Which orbitals give the best lower bound from a few operators: 4 electrons in 4 orbitals of dihydroxycarbene with its C–O3–H5 angle at 165°

Dihydroxycarbene (CH₂O₂, SMILES O[C]O, with its heavy atoms numbered from the left), with its C–O3–H5 angle set to 165°. Bond lengths in Å: O3–H5 0.99. We keep 4 electrons in 4 localized RHF/def2-SVP orbitals, and freeze the other 20. Filled in the mean field: 1 = σ(O3–H5), 2 = p(O3). Empty: 3 = p(C), 4 = σ*(O3–H5).

Let a_p and b_p remove an up and a down electron from orbital p, and E_pq = a_p†a_q + b_p†b_q. Then H = Σ h_pq E_pq + ½ Σ (pq|rs) (E_pq E_rs − δ_qr E_ps) is defined by these rounded integrals, with h_pq = h_qp and (pq|rs) = (qp|rs) = (rs|pq). Any others are set to zero. That can drop small repulsion integrals, apart from their mean field, which we add to h. With that and the rounding, this H is only a model of the active space. Energies are in millihartree.
h11 = −3140, h22 = −2462, h33 = −1159, h44 = −1742, h14 = −402, h23 = 349
(11|11) = 850, (11|22) = 629, (11|33) = 330, (11|44) = 695, (22|22) = 698, (22|33) = 413, (22|44) = 509, (33|33) = 567, (33|44) = 286, (44|44) = 682
(12|12) = 72, (13|13) = 13, (14|14) = 160, (23|23) = 71, (24|24) = 21, (34|34) = 5
(11|14) = 131, (11|23) = −132, (22|14) = 151, (22|23) = −116, (33|14) = 58, (33|23) = 51, (44|14) = 23, (44|23) = −98
(12|13) = −30, (12|24) = 30, (12|34) = −15, (13|24) = −13, (13|34) = 6, (14|23) = −45, (24|34) = −9

E₀ is the lowest energy of this finite-basis H for 4 electrons with total spin 0. ⟨H⟩ is linear in the moments γ_pq = ⟨E_pq⟩ and Γ(pq|rs) = ⟨E_pq E_rs⟩ − δ_qr γ_ps, the spin-free one- and two-electron reduced density matrices (RDMs). As H is real, we can take the state to be real, with γ_pq = γ_qp and Γ(pq|rs) = Γ(rs|pq) = Γ(qp|sr). Minimizing ⟨H⟩ over all values of the moments that meet a chosen set of necessary conditions is a semidefinite program, and gives a lower bound (the variational 2-RDM method, or bootstrap).

Our operators are the excitations E_pq, the triplet excitations M_pq = √6 b_p†a_q, the singlet pairs S_pq = b_q a_p + b_p a_q, the triplet pairs T_pq = √6 a_q a_p, the hole pairs S† and T†, and c_p = √2 a_p and c†. The square roots only clear fractions. Averaging a state over all directions of its spin leaves γ and Γ unchanged, so we always do so, for trial states too. Then γ and Γ determine the averages of our operators' products. Normal ordering gives
⟨E_pq†E_rs⟩ = δ_pr γ_qs + Γ(qp|rs)
⟨M_pq†M_rs⟩ = 3δ_pr γ_qs − Γ(qp|rs) − 2Γ(qs|rp)
⟨S_pq†S_rs⟩ = Γ(pr|qs) + Γ(ps|qr)
⟨T_pq†T_rs⟩ = Γ(pr|qs) − Γ(ps|qr)
For holes, add 2δ_pq w_rs + 2δ_rs w_pq − δ_ps w_rq − δ_rq w_ps to each Γ(pq|rs), where w = δ − γ.

The N-representability conditions that we impose are:
- Sum rules, two for the number of electrons and one for the total spin: Σ γ_pp = 4, Σ_r Γ(pq|rr) = 3γ_pq and Σ_r Γ(pr|rq) = 0.
- Box bounds: 0 ≤ γ_pp ≤ 2, 0 ≤ Γ(pp|qq) ≤ 4, and any other γ is within ±1 and Γ within ±2.
- ⟨A†A⟩ ≥ 0 for each single operator A above.
- The square O†O has ⟨O†O⟩ ≥ 0 for every real combination O of the operators in a chosen basis, so that their moment matrix ⟨A†B⟩ is positive semidefinite. It has a block for each type of operator, and the constant 1 counts as type E. Complete blocks give the P (S, T), Q (S†, T†) and G (E, M) conditions.

This H is small enough to diagonalize, so we do that first. To make a trial state, we take the main kets of the exact lowest state, and optimize and round their amplitudes. This trial state, which we don't normalize, gives an upper bound. In its kets, pq creates the singlet pair a_p†b_q† + a_q†b_p†, and pp creates a_p†b_p†.
ψ = 200|11 22⟩ − 14|22 44⟩ − 11|11 33⟩ + 4|11 23⟩ + 3|14 23⟩ − 2|11 44⟩ − 2|12 34⟩ − |14 22⟩ − |14 33⟩ + |33 44⟩
Its energy is U ≈ −7302.800, and its correlation energy, counted from its first ket, is 18.8. The orbitals hold 1.99, 1.99, 0.01 and 0.01 electrons. By the gap we mean U minus the lower bound, and by a gain or loss a rise or fall of the lower bound. We also solve with complete blocks beforehand, and use that bound and E₀ to judge our progress and decide when to stop.

We start with an empty basis. The bound is then −10750.

A complete block is the same condition in any orbitals, but a few operators are not, and nor are the box bounds. We add up to 25 operators in these orbitals, and then start again in atom-centred orbitals that span the same space. To set that budget, we made a first run in each set of orbitals, not shown here. Each could go past 13 operators while its gap was still large, but had to stop once it had 25 or more. They added 25 and 26 respectively, and both were cut off with their gaps still large. We took the smallest number, but at least 13. At each step we look for single operators or small groups that would rule out the current minimizer, and shortlist them, mainly by cheap estimates that use ψ. We try each candidate by solving again, and keep the one that raises the bound most per operator. Those that we show or work through are picked afterwards: the winner, and a sample that favours large gains and violations. Choices are made before rounding, and ties or very near ties are broken arbitrarily. Gains, losses and computed bounds follow from the rounded gaps, so a very small gain or loss shows as zero. Moments, matrix entries, weights and other diagnostics are each rounded from unrounded values, so they can disagree in the last digits, or show as zero when small. Numbers are computed in floating point unless they are called proved. Proved bounds are rounded outwards, and the windows between them come from the printed numbers, as do percentages. By the minimizer we mean the optimal moments, taken near their analytic centre if they aren't unique.

In tables, O combines the new operators, and perhaps some already in the basis, so that its square has a negative average at the minimizer.

Steps 1 and 2, showing only what we keep:
step | gap | add | O | ⟨O†O⟩ | in ψ | gain
1 | 3447 | E14, E23, E32, E33 | E33 − 0.9 E14 + 0.9 E23 + 0.8 E32 | −20 | 1.1 | 1495
2 | 1952 | E44 | E14 − E44 | −4.0 | 0.03 | 505

The dual solution is a certificate: it writes ⟨H⟩ as the bound plus nonnegative terms, such as weighted squares. A term's slack is its value in ψ, so the slacks add up to the gap and show where the bound, or ψ, falls short. In a tight certificate, an operator's square can therefore have a large weight only if the operator nearly annihilates ψ. A certificate's split into squares isn't unique, so squares that we quote in different places can come from different splits.

Step 3. The gap is 1447. We try 22 candidates, and show 13.
Terms with most slack, taking at most one from each block: 160(2 + Γ(14|14)) has 298; 72(2 + Γ(12|12)) has 144.
(a) The minimizer has Γ(11|14) = 2 (−0.01 in ψ; coefficient 262 in ⟨H⟩, counting every term with this moment) and Γ(12|31) = 2 (−0.04 in ψ; coefficient −60 in ⟨H⟩). For A = M11, B = M14 and C = M23,
⟨A†A⟩ = 3γ11 − 3Γ(11|11) = 0.01
⟨A†B⟩ = 3γ14 − 3Γ(11|14) = −6.00, ⟨B†B⟩ = 3γ44 − 2Γ(11|44) − Γ(14|41) = 0
⟨A†C⟩ = −Γ(11|23) − 2Γ(12|31) = −6, ⟨B†C⟩ = −2Γ(12|34) − Γ(14|32) = −3.98, ⟨C†C⟩ = 3γ33 − 2Γ(22|33) − Γ(23|32) = 0
So O = A + 0.9B + 0.9C has ⟨O†O⟩ = −28, against less than 0.1 in ψ.
Adding M11, M14 and M23 would constrain Γ(11|23), Γ(12|31), Γ(12|34) and Γ(11|14), whose box-bound terms have slack 93 + 86 + 60 + 36 = 275. They gain 288.
(b) The minimizer has Γ(14|14) = −2 (−0.14 in ψ; coefficient 160 in ⟨H⟩), γ11 = 2.00, γ44 = 0.00 and Γ(14|41) = 0.00. For O = E14 + 0.6 E41,
⟨O†O⟩ = [γ44 + Γ(14|41)] + 0.36[γ11 + Γ(14|41)] + 1.2Γ(14|14) = 0.00 + 0.72 − 2.40 = −1.68, against 0.56 in ψ.
Adding E41 would constrain Γ(14|14), whose box-bound term has slack 298. It gains 301.
(c) The minimizer has Γ(12|31) = 2 (−0.04 in ψ; coefficient −60 in ⟨H⟩), Γ(11|23) = 2 (0.07 in ψ; coefficient −264 in ⟨H⟩), γ33 = 0.02, Γ(11|11) = 1.99, Γ(22|33) = 0.02 and Γ(23|32) = 0.02. For O = M11 + M23,
⟨O†O⟩ = [3γ11 − 3Γ(11|11)] + [3γ33 − 2Γ(22|33) − Γ(23|32)] − 2[Γ(11|23) + 2Γ(12|31)] = 0.03 + 0.00 − 12.00 = −11.97, against less than 0.1 in ψ.
Adding M11 and M23 would constrain Γ(11|23) and Γ(12|31), whose box-bound terms have slack 93 + 86 = 179. They gain 128.
Gains from other candidates: E12, E13 and E24 → 256; E13, E21 and E24 → 267; M12 and M13 → 117; M14, M22 and M23 → 254; M14 and M41 → 297; S11, S23 and S44 → 427; S11†, S22† and S44† → 482; S11† and S44† → 296; S12† and S13† → 139; S12† and S24† → 195.
We keep E41, which moves an electron from σ(O3–H5) to σ*(O3–H5). To see why E14 and E41 go together, note that E14|22 44⟩ = E41|11 22⟩. These kets have amplitudes −14 and 200 in ψ, so they cancel in E14 + 0.07 E41. Its square averages to 0.0034 in ψ, against 0.013 for E14 alone. The new certificate has E41 in the square of E14 − 0.18 E23 − 0.17 E33 + 0.14 E41 + …, with weight 579, and its cross terms with E41 supply all of the coefficient 160 of Γ(14|14) in ⟨H⟩.

Step 4. The gap is 1146. We try 22 candidates, and show 11.
(a) The minimizer has Γ(11|14) = 2 (−0.01 in ψ; coefficient 262 in ⟨H⟩) and Γ(12|31) = 2 (−0.04 in ψ; coefficient −60 in ⟨H⟩). For A = M11, B = M14 and C = M23,
⟨A†A⟩ = 3γ11 − 3Γ(11|11) = 0.06
⟨A†B⟩ = 3γ14 − 3Γ(11|14) = −6.00, ⟨B†B⟩ = 3γ44 − 2Γ(11|44) − Γ(14|41) = 0
⟨A†C⟩ = −Γ(11|23) − 2Γ(12|31) = −6, ⟨B†C⟩ = −2Γ(12|34) − Γ(14|32) = −3.98, ⟨C†C⟩ = 3γ33 − 2Γ(22|33) − Γ(23|32) = 0
So O = A + 0.9B + 0.9C has ⟨O†O⟩ = −28, against less than 0.1 in ψ.
Adding M11, M14 and M23 would constrain Γ(11|23), Γ(12|31), Γ(12|34) and Γ(11|14), whose box-bound terms have slack 91 + 86 + 60 + 18 = 255. They gain 278.
(b) The minimizer has Γ(12|31) = 2 (−0.04 in ψ; coefficient −60 in ⟨H⟩) and Γ(12|24) = −2 (0.01 in ψ; coefficient 60 in ⟨H⟩). For A = E12, B = E13, C = E21 and D = E24,
⟨A†A⟩ = γ22 + Γ(12|21) = 0.02
⟨A†B⟩ = γ23 + Γ(12|31) = 2.00, ⟨B†B⟩ = γ33 + Γ(13|31) = 0
⟨A†C⟩ = Γ(12|12) = −2, ⟨B†C⟩ = Γ(12|13) = 2, ⟨C†C⟩ = γ11 + Γ(12|21) = 0.03
⟨A†D⟩ = Γ(12|42) = −2, ⟨B†D⟩ = Γ(13|42) = 2, ⟨C†D⟩ = γ14 + Γ(12|24) = −2.00, ⟨D†D⟩ = γ44 + Γ(24|42) = 0
So O = A − B + C + D has ⟨O†O⟩ = −24, against less than 0.1 in ψ.
Adding E12, E13, E21 and E24 would constrain Γ(12|12), Γ(12|13), Γ(12|42), Γ(12|24) and 2 more, whose box-bound terms have slack 144 + 120 + 120 + 96 + 138 = 618. They gain 614.
Gains from other candidates: E11 → 115; E13, E21 and E24 → 266; E22 → 98; M11, M14, M22 and M23 → 387; M12 and M13 → 118; M14 and M22 → 155; M14, M22 and M23 → 249; S12 and S24 → 180; S12† and S24† → 188.
We keep E12, E13, E21 and E24. Since E12 puts an electron into the nearly full σ(O3–H5), it nearly annihilates ψ, and its square averages to only 0.012 there. The new certificate has E12 in the square of E12 + 0.88 E21 − 0.8 E13 + 0.74 E24, with weight 41, and its cross terms with E12 supply all of the coefficient 72 of Γ(12|12) in ⟨H⟩.

Step 5. The gap is 532. We try 22 candidates, and show 7.
Terms with most slack: 30(2 − Γ(12|43)) has 60; 30(2 − Γ(12|34)) has 60.
(a) The minimizer has Γ(12|34) = 2 (0.01 in ψ; coefficient −30 in ⟨H⟩) and Γ(14|22) = −2 (−0.02 in ψ; coefficient 302 in ⟨H⟩). For A = S12†, B = S13† and C = S24†,
⟨A†A⟩ = 2 − γ11 − γ22 + Γ(11|22) + Γ(12|21) = 0
⟨A†B⟩ = −γ23 + Γ(11|23) + Γ(12|31) = 2.00, ⟨B†B⟩ = 2 − γ11 − γ33 + Γ(11|33) + Γ(13|31) = 0.02
⟨A†C⟩ = −γ14 + Γ(12|24) + Γ(14|22) = −2.00, ⟨B†C⟩ = Γ(12|34) + Γ(14|32) = 1.97, ⟨C†C⟩ = 2 − γ22 − γ44 + Γ(22|44) + Γ(24|42) = 0.03
So O = A − B + C has ⟨O†O⟩ = −12, against less than 0.1 in ψ.
Adding S12†, S13† and S24† would constrain Γ(12|34), Γ(14|22) and Γ(11|23), whose box-bound terms have slack 60 + 53 + 51 = 164. They gain 204.
(b) The minimizer has Γ(13|34) = −2 (0.00 in ψ; coefficient 12 in ⟨H⟩), γ33 = 0.03, Γ(13|31) = −0.03 and Γ(34|43) = 0.00. For O = E13 + E43,
⟨O†O⟩ = [γ33 + Γ(13|31)] + [γ33 + Γ(34|43)] + 2Γ(13|34) = 0.00 + 0.03 − 4.00 = −3.97, against 0.01 in ψ.
Adding E43 would constrain Γ(12|43), Γ(12|34), Γ(24|34) and Γ(13|34), whose box-bound terms have slack 60 + 60 + 36 + 7 = 163. It gains 251.
(c) The minimizer has Γ(13|43) = −2 (0.00 in ψ; coefficient 12 in ⟨H⟩) and γ44 = 0.02. For O = E13 + E34,
⟨O†O⟩ = [γ33 + Γ(13|31)] + [γ44 + Γ(34|43)] + 2Γ(13|43) = 0.00 + 0.02 − 4.00 = −3.98, against 0.01 in ψ.
Adding E34 would constrain Γ(12|43), Γ(12|34), Γ(24|43) and Γ(13|43), whose box-bound terms have slack 60 + 60 + 47 + 24 = 191. It gains 195.
Gains from other candidates: E31 → 72; E34, E42 and E43 → 450; M11, M14 and M23 → 203; M34 and M43 → 10.
We keep E43, which moves an electron from p(C) to σ*(O3–H5). Since E43 takes an electron from the nearly empty p(C), it nearly annihilates ψ, and its square averages to only 0.0092 there. The new certificate has E43 in the square of E13 − 0.58 E12 − 0.58 E21 + 0.47 E43 + …, with weight 55, and its cross terms with E43 supply all of the coefficient −30 of Γ(12|43) in ⟨H⟩.

Step 6. The gap is 281.2. We try 22 candidates, and show 10.
Terms with most slack: 29(2 − Γ(11|23)) has 56; 26(2 − Γ(13|24)) has 52.
add | O | ⟨O†O⟩ | in ψ | gain
E31 | E13 + E31 + E43 | −6.1 | 2.0 | 97.0
E31, E34, E42 | E13 + 0.7 E34 + 0.4 E31 − 0.4 E42 | −5.5 | 0.64 | 223.5
E31, E42 | E13 + E43 + 0.8 E31 − 0.8 E42 | −10 | 2.5 | 211.9
E42 | E13 − E42 + E43 | −6.1 | 1.9 | 161.1
M13, M34 | M13 − M34 | −12 | <0.1 | 23.9
M24, M34 | M24 + M34 | −3.8 | 0.04 | 46.6
S24, S34 | S24 − S34 | −3.9 | 0.01 | 48.0
T12, T24, T34 | T34 + 0.9 T24 − 0.3 T12 | −4.7 | 0.60 | 89.2
T24, T34 | T24 + T34 | −3.9 | 0.03 | 48.0
T12†, T13†, T34† | T12† − 0.9 T13† − 0.3 T34† | −4.7 | 0.60 | 89.2
We keep E42, which moves an electron from p(O3) to σ*(O3–H5).

Step 7. The gap is 120.1. We try 22 candidates, and show 7.
Terms with most slack: 13(2 + Γ(13|13)) has 26; 12(2 + Γ(13|43)) has 24.
add | O | ⟨O†O⟩ | in ψ | gain
E22 | E23 − 0.6 E22 | −1.6 | 1.4 | 20.3
E31 | E13 + 0.7 E31 | −1.9 | 1.0 | 50.8
M13, M31, M43 | M13 − M31 + 0.9 M43 | −17 | 6.0 | 44.0
M13, M34 | M13 − M34 | −12 | <0.1 | 24.0
M34, M43 | M34 − 0.9 M43 | −10 | 0.1 | 9.5
S14, S33 | S14 + S33 | −7.9 | 0.02 | 24.0
S11†, S14†, S33† | S33† + 0.9 S11† + 0.9 S14† | −12 | 4.0 | 47.6
We keep E31, which moves an electron from σ(O3–H5) to p(C). The new certificate has E31 in the square of E21 + 0.83 E13 + 0.77 E43 + 0.4 E31 + …, with weight 19, and its cross terms with E31 supply all of the coefficient 13 of Γ(13|13) in ⟨H⟩.

Step 8. The gap is 69.3. We try 22 candidates.
Terms with most slack: the square of E43 + 0.76 E13 − 0.48 E42 + 0.47 E12 + … with weight 51 has 24; 5.0(2 + Γ(34|34)) has 10.
As a check, we then solve for each operator not yet in block E, with these gains: the constant → 22.3; E11 → 28.6; E22 → 18.8; E34 → 11.6.
The best of these is also the best of our candidates. We keep E11, which counts the electrons in σ(O3–H5).

Steps 9 to 15, showing only what we keep:
step | gap | add | O | ⟨O†O⟩ | in ψ | gain
9 | 40.7 | E34 | E34 + E43 | −4.0 | 0.02 | 13.5
10 | 27.21 | S11, S44 | S44 + 0.2 S11 | −0.084 | 0.068 | 8.43
11 | 18.78 | S22, S33 | S33 + 0.2 S22 | −0.11 | 0.084 | 8.26
12 | 10.52 | S23 | S33 + 0.9 S23 | −0.061 | 0.0069 | 2.90
13 | 7.62 | S12, S34 | S34 − 0.1 S12 | −0.024 | 0.0085 | 2.42
14 | 5.20 | S14 | S44 − 0.8 S14 + 0.1 S11 | −0.014 | 0.0067 | 1.00
15 | 4.20 | S11†, S44† | S11† + 0.1 S44† | −0.020 | 0.0036 | 0.93

With 25 operators added, the bound is −7306.07 and the gap is 3.27.

The sum-of-squares certificate for the conditions that we chose, rounded to rational numbers and verified in exact arithmetic, proves E₀ ≥ −7306.07. These are some of its main squares:
weight | operator | slack
533 | E14 − 0.16 E33 − 0.08 E23 + 0.08 E41 + … | 0.13
189 | S33 + 0.42 S23 + 0.06 S22 + 0.04 S14 + … | 0.28
180 | S44 − 0.33 S14 + 0.07 S11 + … | 0.17
Note that S33|11 33⟩ = S22|11 22⟩. These kets have amplitudes −11 and 200 in ψ, so they cancel in S33 + 0.055 S22. Its square averages to 0.00023 in ψ, against 0.012 for S33 alone.

With the trial state, we have proved −7306.07 ≤ E₀ ≤ −7302.79, a window of 3.28, or 17% of ψ's correlation energy. Our earlier diagonalization gave E₀ ≈ −7302.88, so the lower bound is off by 3.19 and the upper by 0.09.

Now take atom-centred orbitals. In terms of the first set of orbitals χ, they are:
1 = sp(O3→H5) ≈ 0.85χ1 + 0.53χ4
2 = s(H5) ≈ 0.53χ1 − 0.85χ4
3 = p(O3) ≈ 0.95χ2 − 0.33χ3
4 = p(C) ≈ 0.33χ2 + 0.95χ3
The integrals are rounded afresh, so E₀ may change a little:
h11 = −3106, h22 = −1777, h33 = −2539, h44 = −1084, h12 = −455, h34 = −126
(11|11) = 1085, (11|22) = 552, (11|33) = 793, (11|44) = 308, (22|22) = 734, (22|33) = 431, (22|44) = 222, (33|33) = 790, (33|44) = 347, (44|44) = 607
(12|12) = 17, (13|13) = 100, (23|23) = 9, (34|34) = 5
(11|12) = −10, (11|34) = −17, (22|12) = 19, (22|34) = −2, (33|12) = −13, (33|34) = −6, (44|12) = −3, (44|34) = −5
(13|14) = −8, (13|23) = 11

As before, we first diagonalize H, solve with complete blocks, and make a trial state:
ψ = 200|11 33⟩ + 145|12 33⟩ + 85|11 34⟩ + 74|22 33⟩ + 55|12 34⟩ + 23|22 34⟩ + 19|11 44⟩ + 10|12 44⟩ − 4|11 22⟩ + 4|13 24⟩ + 4|22 44⟩
Its energy is U ≈ −7301.376, and its correlation energy, counted from the determinant of its most occupied natural orbitals, is 19.2. The orbitals hold 1.42, 0.58, 1.76 and 0.24 electrons.

With the same starting basis, the bound is −8269.

Steps 1 to 8, showing only what we keep:
step | gap | add | O | ⟨O†O⟩ | in ψ | gain
1 | 968 | S11†, S12†, S22†, S33† | S33† + 0.9 S12† + 0.9 S22† + 0.6 S11† | −28 | 0.4 | 437
2 | 531 | M12, M22 | M12 + M22 | −4.5 | 0.36 | 198
3 | 333 | c3†, c4† | c3† + 0.4 c4† | −0.46 | 0.012 | 90
4 | 242.5 | S34† | S11† − S34† | −7.0 | 0.70 | 30.6
5 | 211.9 | M11, M34 | M11 + M34 | −10 | 1.4 | 60.9
6 | 151.0 | M33 | M12 − 0.9 M33 | −2.2 | 0.93 | 24.0
7 | 127.0 | M43 | M34 − 0.8 M43 | −6.7 | 3.5 | 17.9
8 | 109.1 | S12, S22 | S22 − 0.6 S12 | −0.51 | 0.012 | 27.1

Step 9. The gap is 82.0. We try 22 candidates, and show 10.
Terms with most slack: the square of M14 with weight 141 has 24; 22(2 − Γ(11|34)) has 23.
(a) The minimizer has Γ(13|24) = −0.42 (0.00 in ψ; coefficient 0 in ⟨H⟩), Γ(14|23) = −0.42 (0.00 in ψ; coefficient 0 in ⟨H⟩), Γ(11|44) = 0.78 (0.37 in ψ), γ22 = 0.62, γ44 = 0.39, Γ(14|41) = −0.39, Γ(22|33) = 1.23 and Γ(23|32) = −0.62. For O = M14 − M32,
⟨O†O⟩ = [3γ44 − 2Γ(11|44) − Γ(14|41)] + [3γ22 − 2Γ(22|33) − Γ(23|32)] + 2[2Γ(13|24) + Γ(14|23)] = 0.00 + 0.02 − 2.52 = −2.50, against 0.36 in ψ.
Adding M14 and M32 gains 0.0. The new minimizer satisfies this square mainly by moving Γ(13|24) from −0.42 to 0.84.
(b) The minimizer has Γ(11|34) = 2 (0.93 in ψ; coefficient −34 in ⟨H⟩) and Γ(13|41) = −0.98 (−0.45 in ψ; coefficient −16 in ⟨H⟩). For A = T13, B = T14 and C = T23,
⟨A†A⟩ = Γ(11|33) − Γ(13|31) = 2.97
⟨A†B⟩ = Γ(11|34) − Γ(13|41) = 2.98, ⟨B†B⟩ = Γ(11|44) − Γ(14|41) = 1.17
⟨A†C⟩ = Γ(12|33) − Γ(13|32) = 3.02, ⟨B†C⟩ = Γ(12|43) − Γ(13|42) = 0.00, ⟨C†C⟩ = Γ(22|33) − Γ(23|32) = 1.85
So O = A − 0.9B − 0.8C has ⟨O†O⟩ = −5.1, against 0.16 in ψ.
Adding T13, T14 and T23 would constrain Γ(11|34) and Γ(12|33), whose box-bound terms have slack 23 + 13 = 36. They gain 30.1.
(c) The minimizer has Γ(11|34) = 2 (0.93 in ψ; coefficient −34 in ⟨H⟩), γ11 = 1.38, Γ(11|11) = 0.90 and Γ(34|43) = 0.36. For O = E34 − 0.7 E11,
⟨O†O⟩ = [γ44 + Γ(34|43)] + 0.49[γ11 + Γ(11|11)] − 1.4Γ(11|34) = 0.75 + 1.12 − 2.80 = −0.93, against 0.33 in ψ.
Adding E11 and E34 would constrain Γ(11|34), whose box-bound term has slack 23. They gain 14.2.
Gains from other candidates: E11, E34 and E43 → 17.5; M14, M24 and M32 → 9.8; M23, M24 and M32 → 23.2; S33 → 5.3; S34 → 6.3; S44† → 0.1; T14† and T24† → 13.3.
We keep T13, T14 and T23. The operator T13 − 1.6 T23 takes an electron from the antibonding combination of sp(O3→H5) and s(H5), φ1 − 1.6φ2 (where φ_p is orbital p), which holds only 0.012 electrons. So its square averages to only 0.11 in ψ, against 3.7 for T13 alone. The new certificate has T13 in the square of T13 − 0.81 T23 − 0.58 T14, with weight 13, and its cross terms with T13 supply −21 of the coefficient −26 of Γ(12|33) in ⟨H⟩.

Step 10. The gap is 51.9. We try 22 candidates, and show 12.
Terms with most slack: the square of M14 with weight 144 has 24; the square of M33 + 0.59 M43 + 0.38 M34 + 0.38 M22 + … with weight 65 has 9; the square of S12† + 0.74 S22† + 0.64 S33† + 0.49 S11† + … with weight 53 has 6.
(a) The minimizer has Γ(12|34) = 0.01 (0.52 in ψ; coefficient 0 in ⟨H⟩) and Γ(14|32) = 0.01 (−0.28 in ψ; coefficient 0 in ⟨H⟩). For A = T24, B = T23 and C = T13,
⟨A†A⟩ = Γ(22|44) − Γ(24|42) = 0
⟨A†B⟩ = Γ(22|34) − Γ(23|42) = 0.45, ⟨B†B⟩ = Γ(22|33) − Γ(23|32) = 1.85
⟨A†C⟩ = Γ(12|34) − Γ(14|32) = −0.01, ⟨B†C⟩ = Γ(12|33) − Γ(13|32) = 2.35, ⟨C†C⟩ = Γ(11|33) − Γ(13|31) = 2.98
So O = A − 0.8B + 0.6C has ⟨O†O⟩ = −0.73, against 0.36 in ψ.
Adding T24 gains 9.0.
(b) The minimizer has Γ(13|24) = −0.42 (0.00 in ψ; coefficient 0 in ⟨H⟩), Γ(14|23) = −0.42 (0.00 in ψ; coefficient 0 in ⟨H⟩), Γ(11|44) = 0.78 (0.37 in ψ), γ22 = 0.62, γ44 = 0.39, Γ(14|41) = −0.39, Γ(22|33) = 1.24 and Γ(23|32) = −0.62. For O = M14 − M32,
⟨O†O⟩ = [3γ44 − 2Γ(11|44) − Γ(14|41)] + [3γ22 − 2Γ(22|33) − Γ(23|32)] + 2[2Γ(13|24) + Γ(14|23)] = 0.00 + 0.00 − 2.52 = −2.52, against 0.36 in ψ.
Adding M14 and M32 gains 0.0. The new minimizer satisfies this square mainly by moving Γ(13|24) from −0.42 to 0.83.
Gains from other candidates: E12 and E34 → 1.4; E14 and E31 → 4.9; E23, E24 and E32 → 6.5; E24 and E32 → 5.9; M14 and M31 → 6.4; M21 → 0.4; M23, M24 and M32 → 7.2; S33 → 5.4; S34 → 6.1; S44† → 0.0.
We keep T24, which takes a triplet pair from s(H5) and p(C). Note that T24|12 34⟩ = T23|12 33⟩. These kets have amplitudes 55 and 145 in ψ, so they cancel in T24 − 0.38 T23. Its square averages to 0.0071 in ψ, against 0.19 for T24 alone. The new certificate has T24 in the square of T24 − 0.17 T14 − 0.17 T23, with weight 142.

Step 11. The gap is 42.9. We try 22 candidates, and show 8.
Slack in each block or other part of the certificate, leaving out any that rounds to zero: box bounds 0.7, single operators 16.0, M 4.9, S 0.2, S† 7.4, T 13.7.
The off-diagonal moments that lower the minimizer's energy most, relative to ψ, are γ34 = 0.76 (0.64 in ψ; coefficient −252 in ⟨H⟩), Γ(11|34) = 1.22 (0.93 in ψ; coefficient −34 in ⟨H⟩), γ12 = 0.902 (0.895 in ψ; coefficient −910 in ⟨H⟩) and Γ(13|13) = −0.05 (−0.01 in ψ; coefficient 100 in ⟨H⟩).
add | O | ⟨O†O⟩ | in ψ | gain
E13, E23 | E13 + 0.7 E23 | −0.037 | 0.022 | 0.5
E22, E33, E34 | E34 − 0.7 E33 + 0.6 E22 | −0.21 | 0.15 | 10.0
E23, E24, E32 | E24 − E32 − 0.4 E23 | −1.1 | 0.08 | 4.6
M14, M32 | M14 − M32 | −2.4 | 0.36 | 0.0
M23, M24, M32 | M32 + 0.9 M24 − 0.5 M23 | −3.5 | 0.26 | 6.9
S11 | S12 − 0.8 S11 | −0.081 | 0.025 | 7.7
S34 | S22 − 0.8 S34 | −1.1 | 0.55 | 4.8
S44† | S34† − 0.5 S22† + 0.5 S44† | −0.69 | 0.53 | 1.2
We keep S11, which takes a singlet pair from sp(O3→H5). The operator S11 − 1.6 S12 takes an electron from the antibonding combination of sp(O3→H5) and s(H5), φ1 − 1.6φ2, which holds only 0.012 electrons. So its square averages to only 0.037 in ψ, against 1.9 for S11 alone. The new certificate has S11 in the square of S12 − 0.94 S22 − 0.41 S11, with weight 125.

Steps 12 to 14, showing only what we keep:
step | gap | add | O | ⟨O†O⟩ | in ψ | gain
12 | 35.2 | S34 | S22 − 0.8 S34 | −1.1 | 0.55 | 4.0
13 | 31.2 | E22, E33, E34 | E34 + 0.7 E22 − 0.7 E33 | −0.22 | 0.16 | 9.9
14 | 21.34 | E12 | E33 − 0.9 E22 − 0.8 E34 − 0.7 E12 | −0.090 | 0.072 | 2.58

With 25 operators added, the bound is −7320.14 and the gap is 18.76.

The sum-of-squares certificate for the conditions that we chose, rounded to rational numbers and verified in exact arithmetic, proves E₀ ≥ −7320.14. These are some of its main squares:
weight | operator | slack
208 | S12† + 0.71 S22† + … | 0.9
160 | S12 − 0.7 S22 − 0.46 S11 + … | 0.3
42 | M33 − 0.66 M22 − 0.66 M11 + 0.43 M43 + … | 0.9

With the trial state, we have proved −7320.14 ≤ E₀ ≤ −7301.37, a window of 18.77, or 98% of ψ's correlation energy. Our earlier diagonalization gave E₀ ≈ −7301.43, so the lower bound is off by 18.71 and the upper by 0.06.

Each set of orbitals has its own trial state, and complete blocks would leave them gaps of 0.460 and 0.441. So to compare them, we give how far each gap is above that:
operators added, at most | localized orbitals | atom-centred orbitals
0 | 3447 | 968
5 | 1447 | 531
10 | 532 | 211.5
15 | 26.75 | 81.6
20 | 7.16 | 34.8
25 | 2.81 | 18.32